Relaxation rate of a birth–death process with cooperatively repressed production

A count n = 0, 1, 2, … rises by one at rate b(n) = 0.25n(n − 1) + 50/(n² + 1) (pairwise autocatalysis + cooperatively repressed production) and falls by one at rate d(n) = 2n + n(n − 1) (decay + pairwise competition). Bound the generator's gap Δ, with no cut-off on n.

Bounds are rounded outwards (lower ones down, upper ones up), and the constant B in Hardy's inequality is rounded up. Percentages come from the printed bounds.

For any observable f, the differences f(n+1) − f(n) decay under a tridiagonal matrix whose row n is −d(n), a(n) = b(n) + d(n+1), −b(n+1). Constants drop out, so its lowest level is Δ. A positive trial vector with successive ratios v(n) gives Chen's Barta-type bound Δ ≥ inf κ(n), κ = a(n) − d(n)/v(n−1) − b(n+1)v(n).
With v = 1, κ = (3n⁵ + 10n⁴ + 17n³ + 18n² + 214n + 108)/[2(n² + 1)(n² + 2n + 2)], and runs 27, 18.5, 10, 291/34, 9.02, 10.1, …. Its least value is at n = 3, so Δ ≥ 291/34.
With v = 5/4, κ = (11n⁶ + 153n⁵ + 455n⁴ + 735n³ − 236n² + 8582n + 3320)/[80(n² + 1)(n² + 2n + 2)], and runs 20.75, 16.275, 9.575, 9.47, 11.3, 13.9, …. Its least value is at n = 3, so Δ ≥ 9.47.

From π(n+1)/π(n) = b(n)/d(n+1), the equilibrium π runs 0.0039, 0.097, 0.404, 0.353, 0.115, 0.023, 0.0037, …, with median 2. Hardy's inequality gives Δ ≥ 1/(4B), where B is the largest product of a tail's probability and the resistance Σ1/(πb) between it and the median. From the unrounded π, the largest on each side are 0.101 × 0.413 for n ≤ 1 and 0.495 × 0.236 for n ≥ 3. So Δ ≥ 1/(4 × 0.117) ≥ 2.13.

To force κ ≥ x, take p(n) = b(n+1)v(n) from the pivots p(n) = a(n) − x − b(n)d(n)/p(n−1):
n | b | d | a | p at x = 10.7, rounded down | at 10.8, up
0 | 50 | 0 | 52 | 41.3 | 41.2
1 | 25 | 2 | 31 | 19 | 19
2 | 10.5 | 6 | 22.5 | 8.48 | 8.39
3 | 6.5 | 12 | 26.5 | 6.6 | 6.41
4 | 101/17 | 20 | 611/17 | 7.23 | 6.61
5 | 90/13 | 30 | 636/13 | 9.49 | 6.71
6 | 655/74 | 42 | 4799/74 | – | −1.35
As p(5) ≥ b(6), continue with v = 1. Then κ(6 + j) − 10.7 ≥ (15j⁵ + 393j⁴ + 3903j³ + 17535j² + 32104j + 12050)/[10(j² + 12j + 37)(j² + 14j + 50)] ≥ 0, so Δ ≥ 10.7. The pivot −1.35 shows that a finite block has a level at or below 10.8, so Δ ≤ 10.8.

The same two tests, with x optimized:
pivots kept | tail v | Δ ≥ | Δ ≤ | width over the best upper bound | seconds
2 | 9/7 | 9.47 | 28.9 | 181% | 0.2
3 | 10/7 | 9.61 | 17.4 | 73% | 0.2
5 | 21/20 | 10.704 | 11.44 | 6.9% | 0.2
7 | 1 | 10.7347 | 10.789 | 0.51% | 0.2
9 | 1 | 10.7380 | 10.7412 | 0.030% | 0.2
10 | 1 | 10.7382 | 10.7390 | 0.0074% | 0.2
12 | 1 | 10.7383 | 10.7384 | <0.001% | 0.2

So 10.7383 ≤ Δ ≤ 10.7384, a width of under 0.001% of the upper bound. Hardy reaches 20% of that bound, and v = 5/4 reaches 88%. The test function n has ⟨b⟩/Var n ≈ 10.0/0.889, about 1.05 times that bound (uncertified).